3-state Potts model on the bcc lattice, with J₁, J₂, J₃, J₄ and J₅

The infinite bcc lattice consists of the integer points (x, y, z) with all three coordinates even or all odd, with metric R² = x² + y² + z². Each site has one of 3 colours s, and H = Σ J δ(sᵢ, sⱼ), counting each pair once, with couplings labelled by symmetry class.

class | R² | example | pairs per site
1 | 3 | (0,0,0) to (1,1,1) | 4
2 | 4 | (0,0,0) to (2,0,0) | 3
3 | 8 | (0,0,0) to (2,2,0) | 6
4 | 11 | (0,0,0) to (3,1,1) | 12
5 | 12 | (0,0,0) to (2,2,2) | 4

Bound the ground-state energy per site, E₀, for (J₁, J₂, J₃, J₄, J₅) = (−4, −3, 2, 1, 1), (6, −2, 6, 6, 3) and (10, 7, 7, 5, 1).

With spatial averages P = ⟨δ(sᵢ, sⱼ)⟩, the energy per site is E = 4J₁P₁ + 3J₂P₂ + 6J₃P₃ + 12J₄P₄ + 4J₅P₅. An inequality that holds in every state of a small cluster can be averaged over all the cluster's symmetry images. That makes it a linear constraint on these moments in any configuration, periodic or not. Below, a, b, c, … are the values on a cluster's sites, in order, and brackets give the classes of their pairs. Each step adds a constraint that the last optimum violates, and minimizes E again. The steps were picked from a wider search, with the final certificate known.

For (−4, −3, 2, 1, 1), E = −16P₁ − 9P₂ + 12P₃ + 12P₄ + 4P₅. Term by term, E ≥ −25 at the moments (P₁, P₂, P₃, P₄, P₅) = (1, 1, 0, 0, 0).
On the triangle a (0,0,0), b (2,2,0), c (1,1,1) [ac, bc in class 1; ab in 3], weights 1, 1, −1 give ⟨Σ N²⟩ = 3 − 4P₁ + 2P₃ ≥ 1, or L₁ = 1 − 2P₁ + P₃ ≥ 0. Here N is the total weight of the sites of one colour, and 3 integers with a given sum have the least Σ N² when as equal as possible. It was −1 at the last optimum; now linear programming gives E ≥ −17 at (1/2, 1, 0, 0, 0).
On the right triangle a (0,0,0), b (2,0,0), c (0,2,0) [ab, ac in 2; bc in 3], weights −1, 1, 1 give ⟨Σ N²⟩ = 3 − 4P₂ + 2P₃ ≥ 1, or L₂ = 1 − 2P₂ + P₃ ≥ 0. It was −1; now E ≥ −13 at (1, 1, 1, 0, 0).
On (0,0,0), (1,1,1), (2,2,2) [ab, bc in 1; ac in 5], weights 1, −1, 1 give ⟨Σ N²⟩ = 3 − 4P₁ + 2P₅ ≥ 1, or L₃ = 1 − 2P₁ + P₅ ≥ 0. It was −1; now E ≥ −25/2 at (1/2, 1/2, 0, 0, 0).
On a (0,0,0), b (2,0,0), c (0,2,0), d (1,1,1), e (0,0,2) [ad, bd, cd, de in 1; ab, ac, ae in 2; bc, be, ce in 3], weights −1, 1, 1, −1, 1 give ⟨Σ N²⟩ = 5 − 4P₁ − 6P₂ + 6P₃ ≥ 1, or L₄ = 2 − 2P₁ − 3P₂ + 3P₃ ≥ 0. It was −1/2; now E ≥ −11 at (1/2, 1/3, 0, 0, 0).
On the centred tetrahedron a (0,0,0), b (2,2,0), c (1,1,1), d (2,0,2), e (0,2,2) [ac, bc, cd, ce in 1; ab, ad, ae, bd, be, de in 3], weights 1, 1, −2, 1, 1 give ⟨Σ N²⟩ = 8 − 16P₁ + 12P₃ ≥ 1+1, or L₅ = 3 − 8P₁ + 6P₃ ≥ 0. It was −1; now E ≥ −21/2 at (1/2, 1/2, 1/6, 0, 0).
On a (0,0,0), b (2,0,0), c (0,2,0), d (3,3,1), e (0,0,2), f (2,2,2), g (3,1,3), k (1,3,3) [df, fg, fk in 1; ab, ac, ae in 2; bc, be, bf, ce, cf, dg, dk, ef, gk in 3; bd, bg, cd, ck, eg, ek in 4; af in 5; ad, ag, ak, bk, cg, de in a further class 7, with R² = 19], weights −1, 1, 1, 1, 1, −1, 1, 1 give ⟨Σ N²⟩ = 8 − 6P₁ − 6P₂ + 6P₃ + 12P₄ + 2P₅ ≥ 4+1+1, or L₆ = 1 − 3P₁ − 3P₂ + 3P₃ + 6P₄ + P₅ ≥ 0. It was −3/2; now E ≥ −15/2 at (3/4, 2/3, 1/2, 5/24, 1/2).
The certificate is E + 15/2 = 2L₃ + L₄ + (1/2)L₅ + 2L₆, in which no term is negative. From above, a search of periodic cells suggests colour 1 where 5x − z ≡ 0, 2, 6, 20 mod 24; colour 2 for 12, 16, 18, 22; otherwise colour 3 (12-site cell). Per cell 24 of 48, 18 of 36, 12 of 72, 36 of 144 and 0 of 48 pairs are alike, and the moments are (1/2, 1/2, 1/6, 1/4, 0), so E₀ = −15/2.
Relative to the ordering energy (a uniformly random configuration’s energy minus this one’s), 1 + 15/2 = 17/2, the gap went 206%, 112%, 65%, 59%, 41%, 35%, 0, and dropping one constraint reopens it to 18% (L₃), 2.9% (L₄), 5.9% (L₅) or 35% (L₆). The simpler choice of colour 1 where z ≡ 0, 1 mod 6; colour 2 for 4, 5; otherwise colour 3 (6-site cell) has moments (1/2, 2/3, 1/3, 1/3, 0), so the certificate's nonzero terms are L₅ = 1 and L₆ = 1/2, and it lies (1/2)·1 + 2·(1/2) = 3/2 above the lower bound.

For (6, −2, 6, 6, 3), E = 24P₁ − 6P₂ + 36P₃ + 72P₄ + 12P₅. With L₁ to L₆, E ≥ −2 at (0, 1/3, 0, 0, 0).
On the tetrahedron a (0,0,0), b (2,2,0), c (−1,1,1), d (1,1,3) [ac in 1; ab, cd in 3; ad, bc, bd in 4], unit weights give ⟨Σ N²⟩ = 4 + 2P₁ + 4P₃ + 6P₄ ≥ 4+1+1, or L₇ = −1 + P₁ + 2P₃ + 3P₄ ≥ 0. It was −1; now E ≥ 27/2 at (0, 3/4, 1/2, 0, 0).
On the tetrahedron a (1,1,−1), b (0,2,0), c (−1,−1,1), d (2,0,2) [ab in 1; ad, bc, cd in 4; ac, bd in 5], unit weights give ⟨Σ N²⟩ = 4 + 2P₁ + 6P₄ + 4P₅ ≥ 4+1+1, or L₈ = −1 + P₁ + 3P₄ + 2P₅ ≥ 0. It was −1; now E ≥ 39/2 at (0, 3/4, 1/2, 0, 1/2).
On a (−1,−1,−1), b (1,1,−1), c (0,0,0), d (2,0,0), e (0,2,0), f (1,−1,1), g (−1,1,1), k (1,1,1), l (0,0,2), m (2,2,2), with [ab] for δ(a, b), add these lines, whose means follow the arrows:
  4([bd] + [be] + [df] + [eg] + [fl] + [gl]) − 2([ac] + [km]) → 20P₁
  −2([bk] + [cd] + [ce] + [cl] + [fk] + [gk]) → −12P₂
  5([bf] + [bg] + [de] + [dl] + [el] + [fg]) + 2([ab] + [af] + [ag] + [dm] + [em] + [lm]) → 42P₃
  6([ad] + [ae] + [al] + [bm] + [fm] + [gm]) + 4([bl] + [dg] + [ef]) → 48P₄
  2([ak] + [cm]) → 4P₅
Over 3¹⁰ states the least sum is 18, so L₉ = −9 + 10P₁ − 6P₂ + 21P₃ + 24P₄ + 2P₅ ≥ 0. It was −2; now E ≥ 43/2 at (0, 5/12, 1/2, 0, 1/2).
On a (1,−1,−1), b (−1,1,−1), c (1,1,−1), d (2,0,0), e (0,2,0), f (2,2,0), g (−1,−1,1), k (1,−1,1), l (−1,1,1), m (0,0,2), o (2,0,2), p (0,2,2), add:
  10([cd] + [ce] + [dk] + [el] + [km] + [lm]) + 2([ad] + [be] + [cf] + [gm] + [ko] + [lp]) → 72P₁
  3([ac] + [ak] + [bc] + [bl] + [df] + [do] + [ef] + [ep] + [gk] + [gl] + [mo] + [mp]) → 36P₂
  3([ab] + [ag] + [bg] + [ck] + [cl] + [de] + [dm] + [em] + [fo] + [fp] + [kl] + [op]) → 36P₃
  14([af] + [ao] + [bf] + [bp] + [go] + [gp]) + 12([ae] + [am] + [bd] + [bm] + [co] + [cp] + [dg] + [eg] + [fk] + [fl] + [kp] + [lo]) + 4([cm] + [dl] + [ek]) → 240P₄
  10([al] + [bk] + [cg] + [dp] + [eo] + [fm]) → 60P₅
Over 3¹² states the least sum is 84, so L₁₀ = −7 + 6P₁ + 3P₂ + 3P₃ + 20P₄ + 5P₅ ≥ 0. It was −7/4; now E ≥ 352/15 at (1/5, 34/45, 23/45, 0, 2/5).
On the sites of L₉, add:
  4([bd] + [be] + [df] + [eg] + [fl] + [gl]) − ([bc] + [cf] + [cg] + [dk] + [ek] + [kl]) − 3([ac] + [km]) → 12P₁
  −3([bk] + [cd] + [ce] + [cl] + [fk] + [gk]) → −18P₂
  5([bf] + [bg] + [de] + [dl] + [el] + [fg]) + 2([ab] + [af] + [ag] + [dm] + [em] + [lm]) → 42P₃
  5([ad] + [ae] + [al] + [bm] + [fm] + [gm]) + 4([bl] + [dg] + [ef]) → 42P₄
  [ak] + [cm] → 2P₅
Over 3¹⁰ states the least sum is 12, so L₁₁ = −6 + 6P₁ − 9P₂ + 21P₃ + 21P₄ + P₅ ≥ 0. It was −7/15; now E ≥ 803/34 at (1/68, 163/204, 61/102, 0, 37/68).
On the sites of L₉, add:
  16([bd] + [be] + [df] + [eg] + [fl] + [gl]) − 5([bc] + [cf] + [cg] + [dk] + [ek] + [kl]) − 11([ac] + [km]) → 44P₁
  −13([bk] + [cd] + [ce] + [cl] + [fk] + [gk]) → −78P₂
  17([bf] + [bg] + [de] + [dl] + [el] + [fg]) + 4([ab] + [af] + [ag] + [dm] + [em] + [lm]) → 126P₃
  17([ad] + [ae] + [al] + [bm] + [fm] + [gm]) + 16([bl] + [dg] + [ef]) → 150P₄
  5([ak] + [cm]) → 10P₅
Over 3¹⁰ states the least sum is 24, so L₁₂ = −12 + 22P₁ − 39P₂ + 63P₃ + 75P₄ + 5P₅ ≥ 0. It was −83/34; now E ≥ 27250/1141 at (144/1141, 2251/3423, 1567/3423, 65/1141, 401/1141).
On the sites of L₉, add:
  8([bd] + [be] + [df] + [eg] + [fl] + [gl]) + 2[ck] − 2([bc] + [cf] + [cg] + [dk] + [ek] + [kl]) − 4([ac] + [km]) → 30P₁
  −6([bk] + [cd] + [ce] + [cl] + [fk] + [gk]) → −36P₂
  9([bf] + [bg] + [de] + [dl] + [el] + [fg]) + 2([ab] + [af] + [ag] + [dm] + [em] + [lm]) → 66P₃
  10([ad] + [ae] + [al] + [bm] + [fm] + [gm]) + 8([bl] + [dg] + [ef]) → 84P₄
  4([ak] + [cm]) → 8P₅
Over 3¹⁰ states the least sum is 18, so L₁₃ = −9 + 15P₁ − 18P₂ + 33P₃ + 42P₄ + 4P₅ ≥ 0. It was −44/1141; now E ≥ 11202/469 at (60/469, 305/469, 221/469, 17/469, 3/7).
The certificate is E − 11202/469 = (398/469)L₉ + (126/67)L₁₀ + (125/469)L₁₁ + (37/469)L₁₂ + (4/67)L₁₃. Take colour 1 where z ≡ 0 mod 4; colour 2 for 2; otherwise colour 3 (4-site cell). Per cell 0 of 16, 10 of 12, 16 of 24, 0 of 48 and 8 of 16 pairs are alike, and the moments are (0, 5/6, 2/3, 0, 1/2), so 11202/469 ≤ E₀ ≤ 25. The gap, (398/469)·1 + (125/469)·1 = 523/469, comes from L₉ = 1 and L₁₁ = 1. The search did not close it.
Relative to the ordering energy, 46 − 25 = 21, the gap went 129%, 55%, 26%, 17%, 7.3%, 6.6%, 5.3%, 5.3%, and dropping one constraint widens it to 7.9% (L₉), 17% (L₁₀), 5.7% (L₁₁) or 5.4% (L₁₂). Dropping another loses only 0.011% (L₁₃) of that energy. The simpler choice of colour 1 where z ≡ 0 mod 3; colour 2 for 2; otherwise colour 3 (3-site cell) has moments (0, 2/3, 1/3, 1/3, 0), so the certificate's nonzero terms are L₉ = 2, L₁₀ = 8/3, L₁₁ = 2, L₁₂ = 8 and L₁₃ = 4, and it lies (398/469)·2 + (126/67)·(8/3) + (125/469)·2 + (37/469)·8 + (4/67)·4 = 3806/469 above the lower bound.

For (10, 7, 7, 5, 1), E = 40P₁ + 21P₂ + 42P₃ + 60P₄ + 4P₅. With L₁ to L₁₃, E ≥ 2910/137 at (0, 0, 13/137, 37/137, 36/137).
On a (0,0,0), b (2,0,0), c (0,2,0), d (3,1,1), e (1,3,1), f (0,0,2), g (1,1,3) [bd, ce, fg in 1; ab, ac, af in 2; bc, bf, cf, de, dg, eg in 3; ad, ae, ag, be, bg, cd, cg, df, ef in 4], unit weights give ⟨Σ N²⟩ = 7 + 6P₁ + 6P₂ + 12P₃ + 18P₄ ≥ 9+4+4, or L₁₄ = −5 + 3P₁ + 3P₂ + 6P₃ + 9P₄ ≥ 0. It was −2; now E ≥ 100/3 at (0, 0, 0, 5/9, 0).
On a (−1,−1,−1), b (1,1,−1), c (2,0,0), d (0,2,0), e (1,−1,1), f (−1,1,1), g (0,0,2), k (2,2,2), add:
  4([bc] + [bd] + [ce] + [df] + [eg] + [fg]) → 24P₁
  4([be] + [bf] + [cd] + [cg] + [dg] + [ef]) + 3([ab] + [ae] + [af] + [ck] + [dk] + [gk]) → 42P₃
  5([ac] + [ad] + [ag] + [bk] + [ek] + [fk]) + 4([bg] + [cf] + [de]) → 42P₄
Over 3⁸ states the least sum is 24, so L₁₅ = −4 + 4P₁ + 7P₃ + 7P₄ ≥ 0. It was −1/9; now E ≥ 234/7 at (0, 0, 1/21, 11/21, 0).
On a (0,0,0), b (2,0,0), c (0,2,0), d (2,2,0), e (3,1,1), f (1,3,1), g (0,0,2), k (2,0,2), l (0,2,2), m (1,1,3), add:
  2([be] + [cf] + [de] + [df] + [ek] + [fl] + [gm] + [km] + [lm]) → 18P₁
  [ab] + [ac] + [ag] + [bd] + [bk] + [cd] + [cl] + [gk] + [gl] → 9P₂
  3([ef] + [em] + [fm]) + [ad] + [ak] + [al] + [bc] + [bg] + [cg] + [dk] + [dl] + [kl] → 18P₃
  2([ae] + [af] + [am] + [bf] + [bm] + [ce] + [cm] + [dm] + [eg] + [el] + [fg] + [fk]) → 24P₄
  [bl] + [ck] + [dg] → 3P₅
Over 3¹⁰ states the least sum is 18, so L₁₆ = −6 + 6P₁ + 3P₂ + 6P₃ + 8P₄ + P₅ ≥ 0. It was −32/21; now E ≥ 39 at (0, 0, 5/6, 0, 1).
On the sites of L₁₆, add:
  3([be] + [cf] + [de] + [df] + [ek] + [fl] + [gm] + [km] + [lm]) → 27P₁
  2([ab] + [ac] + [ag]) + [bd] + [bk] + [cd] + [cl] + [gk] + [gl] → 12P₂
  5([ef] + [em] + [fm]) + 2([ad] + [ak] + [al]) + [bc] + [bg] + [cg] + [dk] + [dl] + [kl] → 27P₃
  6([ae] + [af] + [am]) + 3([bf] + [bm] + [ce] + [cm] + [dm] + [eg] + [el] + [fg] + [fk]) → 45P₄
  [bl] + [ck] + [dg] → 3P₅
Over 3¹⁰ states the least sum is 26, so L₁₇ = −26 + 27P₁ + 12P₂ + 27P₃ + 45P₄ + 3P₅ ≥ 0. It was −1/2; now E ≥ 1058/27 at (1/54, 0, 20/27, 1/18, 1).
On a cluster of 11 sites, optimized weights (not listed), checked on all 3¹¹ states, give L₁₈ = −117 + 122P₁ + 78P₂ + 105P₃ + 150P₄ + 12P₅ ≥ 0. It was −449/27; now E ≥ 3973/99 at (5/33, 47/99, 41/99, 7/99, 61/99).
The certificate is E − 3973/99 = (1867/2970)L₁₄ + (37/45)L₁₅ + (1027/990)L₁₆ + (1289/2970)L₁₇ + (137/990)L₁₈. Take colour 1 at (1,1,−3), (0,0,0), (4,0,0), (0,4,0), (1,1,1), (5,1,1), (1,5,1), (0,0,2), (6,0,2), (0,6,2), (1,−3,3), (−3,1,3), (1,1,3), (0,0,6); colour 2 at (3,1,−3), (1,3,−3), (1,1,−1), (3,1,−1), (1,3,−1), (1,−3,1), (3,−3,1), (1,−1,1), (3,−1,1), (−3,1,1), (−1,1,1), (3,1,1), (−3,3,1), (−1,3,1), (1,3,1), (1,−1,3), (−1,1,3), (1,1,5); otherwise colour 3, with periods (2,2,2), (4,−6,4), (−6,4,4) (50-site cell). Per cell 20 of 200, 78 of 150, 144 of 300, 30 of 600 and 164 of 200 pairs are alike, and the moments are (1/10, 13/25, 12/25, 1/20, 41/50), so 3973/99 ≤ E₀ ≤ 1034/25. The gap, (1867/2970)·(19/100) + (37/45)·(11/100) + (1027/990)·(13/50) + (1289/2970)·(61/100) + (137/990)·(7/2) = 3041/2475, comes from L₁₄ = 19/100, L₁₅ = 11/100, L₁₆ = 13/50, L₁₇ = 61/100 and L₁₈ = 7/2. The search did not close it.
Relative to the ordering energy, 167/3 − 1034/25 = 1073/75, the gap went 141%, 56%, 55%, 16%, 15%, 8.6%, and dropping one constraint widens it to 14% (L₁₄), 11% (L₁₅), 9.8% (L₁₆), 11% (L₁₇) or 15% (L₁₈). The simpler choice of colour 1 at (0,0,0), (1,3,1); colour 2 at (1,1,1), (3,1,1), (1,1,3); otherwise colour 3, with periods (2,2,2), (2,−2,2), (−2,2,2) (8-site cell) has moments (1/16, 1/2, 1/2, 1/16, 1), so the certificate's nonzero terms are L₁₄ = 1/4, L₁₅ = 3/16, L₁₆ = 3/8, L₁₇ = 1 and L₁₈ = 7/2, and it lies (1867/2970)·(1/4) + (37/45)·(3/16) + (1027/990)·(3/8) + (1289/2970)·1 + (137/990)·(7/2) = 641/396 above the lower bound.

The searches whose results were kept took 7 s.